The mixture A₅B₄ in a two-dimensional trap, with Gaussian forces

Five bosons A of mass 6 and four bosons B of mass 1 move in ℝ², each with p²/2m + ½mx² (ħ = ω = 1). A pair at distance r has V = 0 for AA, V = 0.2 exp(−r²) for AB and V = −0.4 exp(−r²) for BB. E is the ground-state energy.

Bounds, including those on the pairs' levels, are rounded outwards (lower ones down, upper ones up). The gap and percentages come from the printed numbers.

The total mass is 30 + 4 = 34. Post's identity makes H − 1 a sum of pair terms ½wp² + ½kr² + V, with k = mm′/34 and w = (m + m′)²/(34mm′). Bazley's projection certifies their levels.
pair | number | k | w | √(wk) | first order | level ≥
AA | 10 | 18/17 | 2/17 | 0.3529 | 0.3529 + 0 | 0.3529
AB | 20 | 3/17 | 49/204 | 0.2059 | 0.2059 + 0.0923 | 0.2908
BB | 6 | 1/34 | 2/17 | 0.05882 | 0.0588 − 0.1333 | −0.1454
So E ≥ 1 + 10 × 0.3529 + 20 × 0.2908 − 6 × 0.1454 = 9.4726.

The internal kinetic energy of A₅ and B₄ can be reshared, since any normalized mix of pᵢ − P/N, pⱼ − P′/N′ and two species' relative momentum is conjugate to r, with P and P′ their total momenta. A share s from N bosons of total mass M gives like pairs w = 4s/M, and n unlike pairs √w = Σ√(s(N − 1)²/Mn) + √((M + M′)²/34MM′n). A gives 0.929 (was 15/17) to AA and 0.071 (was 2/17) to AB; B gives 0.523 (was 15/17) to AB and 0.477 (was 2/17) to BB (0.31 s to optimize).
pair | w, rounded down | √(wk) | first order | level ≥
AA | 0.929 × 2/15 ≥ 0.12386 | 0.3621 | 0.3621 + 0 | 0.3621
AB | [√(0.071 × 2/75) + √(0.523 × 9/80) + √(17/1200)]² ≥ 0.16410 | 0.1702 | 0.1702 + 0.1018 | 0.2630
BB | 0.477 × 1 ≥ 0.47700 | 0.1184 | 0.1184 − 0.0796 | 0.0088
Now E ≥ 1 + 10 × 0.3621 + 20 × 0.2630 + 6 × 0.0088 = 9.9338.

From above take exp(−½Σar²), with a = 1.06 for AA, 0.132 for AB and 0.0795 for BB. A pair has ⟨r²⟩ = R and ⟨exp(−r²)⟩ = (1 + R)^(−1), where R is its resistance in a network of conductances a. Modes within A have stiffness 5 × 1.06 + 4 × 0.132 = 5.828 and within B have stiffness 5 × 0.132 + 4 × 0.0795 = 0.978. Energies are rounded up.
pair | R | (1/2)a(1/m + 1/m′) | (1/2)kR | ⟨V⟩ | all such pairs
AA | 2/5.828 ≈ 0.34317 | 0.17667 | 0.18168 | 0 | 3.58350
AB | (4/5)/5.828 + (3/4)/0.978 + 1/2.640 ≈ 1.2829 | 0.07700 | 0.11320 | 0.08761 | 5.55620
BB | 2/0.978 ≈ 2.045 | 0.07950 | 0.03008 | −0.13136 | −0.13068
With the centre of mass, E ≤ 10.0091.

So 9.9338 ≤ E ≤ 10.0091. The gap 0.0753 is 3.0% of the trial state's Σ|⟨V⟩| = 2.54, and resharing closed 86% of Post's. Gaussians of the unrounded widths overshoot the reshared levels by totals of 0.0004 for AA, 0.0353 for AB and 0.0393 for BB, leaving 0.0003 for the trial state's extra kinetic energy and rounding. Repulsion wins, as E is above the free 9.

Changing only AB gives:
V for AB | A's share to AB | Post | reshared | upper
−0.2 exp(−r²) | 0.18 | 5.792 | 6.043 | 6.092
0.1 exp(−r²) | 0.09 | 8.660 | 9.057 | 9.106
0.4 exp(−r²) | 0.051 | 10.866 | 11.416 | 11.665